9 + 2 + 4 unequal charges on the sphere S² with the logarithmic repulsion −ln r

15 classical particles lie on the unit sphere in ℝ³: 9 of kind A with charge q = 1, 2 of kind B with charge q = 3 and 4 of kind C with charge q = 4. A pair at chord distance r has the energy qq′ times −ln r. Enclose the lowest total energy E₀.

Bounds are rounded outwards (lower ones down, upper ones up). Unless stated otherwise, gaps come from the printed bounds.

With t = x·y = 1 − r²/2, two unit charges have f(t) = −½ ln(2 − 2t). The zonal polynomials of S² are P₁ = t, P₂ = (3t² − 1)/2, P₃ = (5t³ − 3t)/2, P₄ = (35t⁴ − 30t² + 3)/8, … By the addition theorem, Σ_ij z_i z_j P_k(t_ij) ≥ 0 for any weights z.

First take z = q. Then any h = Σ c_k P_k ≤ f with c₁, c₂, … ≥ 0 gives E₀ ≥ [961c₀ − 91h(1)]/2, as Σq = 31 and Σq² = 91. That is the Delsarte–Yudin problem for M = 961/91 ≈ 10.56 equal particles. If their low multipoles vanished, a particle's partners would have Σ t^j = M⟨t^j⟩ − 1, with the uniform average ⟨t^j⟩, that is −1, 2.5201, −1, 1.1121, −1, … The best h of degree m touches f at the nodes t of their Gauss or Radau rule, with weights w, and proves 45.5 Σ w f. The table uses the unrounded t and w.
m | t (w) | f(t) | lower bound
1 | −0.105 (9.56) | −0.3963 | −172.4
2 | −1 (2.29), 0.178 (7.27) | −0.6931, −0.2488 | −154.56
3 | −0.657 (4.33), 0.352 (5.23) | −0.5992, −0.1293 | −148.76
4 | −1 (0.72), −0.515 (4.12), 0.389 (4.73) | −0.6931, −0.5542, −0.1006 | −148.09

A single h touches f at the same t for all pairs, whatever their charges. Instead give pairs of the kinds a and b their own h_ab = c_ab + Σ G_k[a, b] P_k ≤ f. If the matrices G_k are positive semidefinite, each multipole term T_k = ½ Σ_ij q_i q_j G_k[a_i, a_j] P_k(t_ij) is nonnegative, and E is a constant plus Σ_pairs qq′(f − h_ab) + Σ T_k. A certificate of degree 3, checked in interval arithmetic, is
h_AA = −0.24578 + 0.6526 P₁ + 0.2608 P₂ + 0.1245 P₃
h_AB = −0.24726 + 0.6199 P₁ + 0.2247 P₂ + 0.0794 P₃
h_AC = −0.25093 + 0.6031 P₁ + 0.2055 P₂ + 0.0638 P₃
h_BB = −0.25496 + 0.589 P₁ + 0.1937 P₂ + 0.0507 P₃
h_BC = −0.26039 + 0.573 P₁ + 0.1771 P₂ + 0.0407 P₃
h_CC = −0.26639 + 0.5575 P₁ + 0.162 P₂ + 0.0327 P₃
The G_k pass an exact positivity test, with determinants 6.0×10⁻⁹, 1.5×10⁻⁹, 2.8×10⁻¹¹. The constant is qq′c_ab for each pair, less ½q² Σ_k G_k[a, a] for each particle:
E₀ ≥ 36 × (−0.24578) + 54 × (−0.24726) + 144 × (−0.25093) + 9 × (−0.25496) + 96 × (−0.26039) + 96 × (−0.26639) − 4.5 × 1.0379 − 9 × 0.8334 − 32 × 0.7522 = −147.44111.

Semidefinite programs give the best certificates. The middle columns are the dual optimum's nearest shell with at least 0.05 partners, as t (partners), and are uncertified.
degree | A around A | A around B | A around C | B around B | B around C | C around C | lower bound | seconds
1 | 0.033 (8) | −0.036 (9) | −0.074 (9) | −0.11 (1) | −0.151 (2) | −0.193 (3) | −172.0 | 0.09
2 | 0.376 (6.92) | 0.276 (6.82) | 0.219 (6.22) | 0.164 (1) | 0.1 (1.45) | 0.033 (2.61) | −153.80 | 0.1
3 | 0.616 (5.5) | 0.48 (3.63) | 0.393 (4.28) | 0.329 (1) | 0.235 (1.22) | 0.139 (2.11) | −147.43 | 0.2
4 | 0.718 (3.78) | 0.543 (3.37) | 0.427 (4.26) | 0.355 (0.75) | 0.24 (1.21) | 0.129 (1.99) | −146.223 | 0.3
6 | 0.772 (2.32) | 0.558 (3.7) | 0.484 (4.17) | 0.326 (0.83) | 0.233 (1.06) | 0.142 (1.79) | −145.639 | 0.3
10 | 0.78 (1.95) | 0.591 (3.3) | 0.501 (4.05) | 0.36 (0.41) | 0.259 (1.09) | 0.155 (1.45) | −145.4637 | 0.7
18 | 0.779 (2.03) | 0.589 (3.54) | 0.502 (3.8) | 0.358 (0.4) | 0.26 (1.02) | 0.155 (1.66) | −145.4629 | 1.5

The best of 800 numerical descents (point group Cs) has its nearest pairs in these ranges (up to four in a row).
pairs | t (partners) | energy of all such pairs
A around A | 0.82 to 0.77 (2.67), 0.38 to 0.23 (2.67), −0.22 to −0.29 (2), −0.47 to −0.48 (0.67) | −2.73506
A around B | 0.6 (1), −0.01 (1), −0.38 (1), −0.49 to −0.55 (3) | −26.07397
A around C | 0.53 to 0.43 (4), −0.04 to −0.07 (1.75), −0.41 (0.5), −0.56 to −0.61 (1.25) | −42.73341
B around B | 0.34 (1) | −1.22511
B around C | 0.3 to 0.22 (1.5), −0.78 (0.5) | −29.13739
C around C | 0.2 (1), −0.44 (1), −0.52 (0.5), −0.76 (0.5) | −43.50285
So −145.4629 ≤ E₀ ≤ −145.4077. Relative to the correlation energy (the 61.39 saved over random positions), the gap is 4.4% with a single h of degree 4, and with matrices 43% at degree 1, 14% at 2, 3.3% at 3, 1.3% at 4, 0.38% at 6, 0.091% at 10 and 0.090% at 18.

From unrounded values, the last gap comes from f − h on AC pairs (13%), T₈ (11%), T₅ (10%), T₄ (10%) and other terms, each no larger (56% in all). In the degree-18 certificate, the top eigenvectors of G₁, G₂, …, times the charges, weight a C 3.6, 2.86, 1.88, 0.78, −0.28, −1.12 times as much as an A, against the charge ratio 4.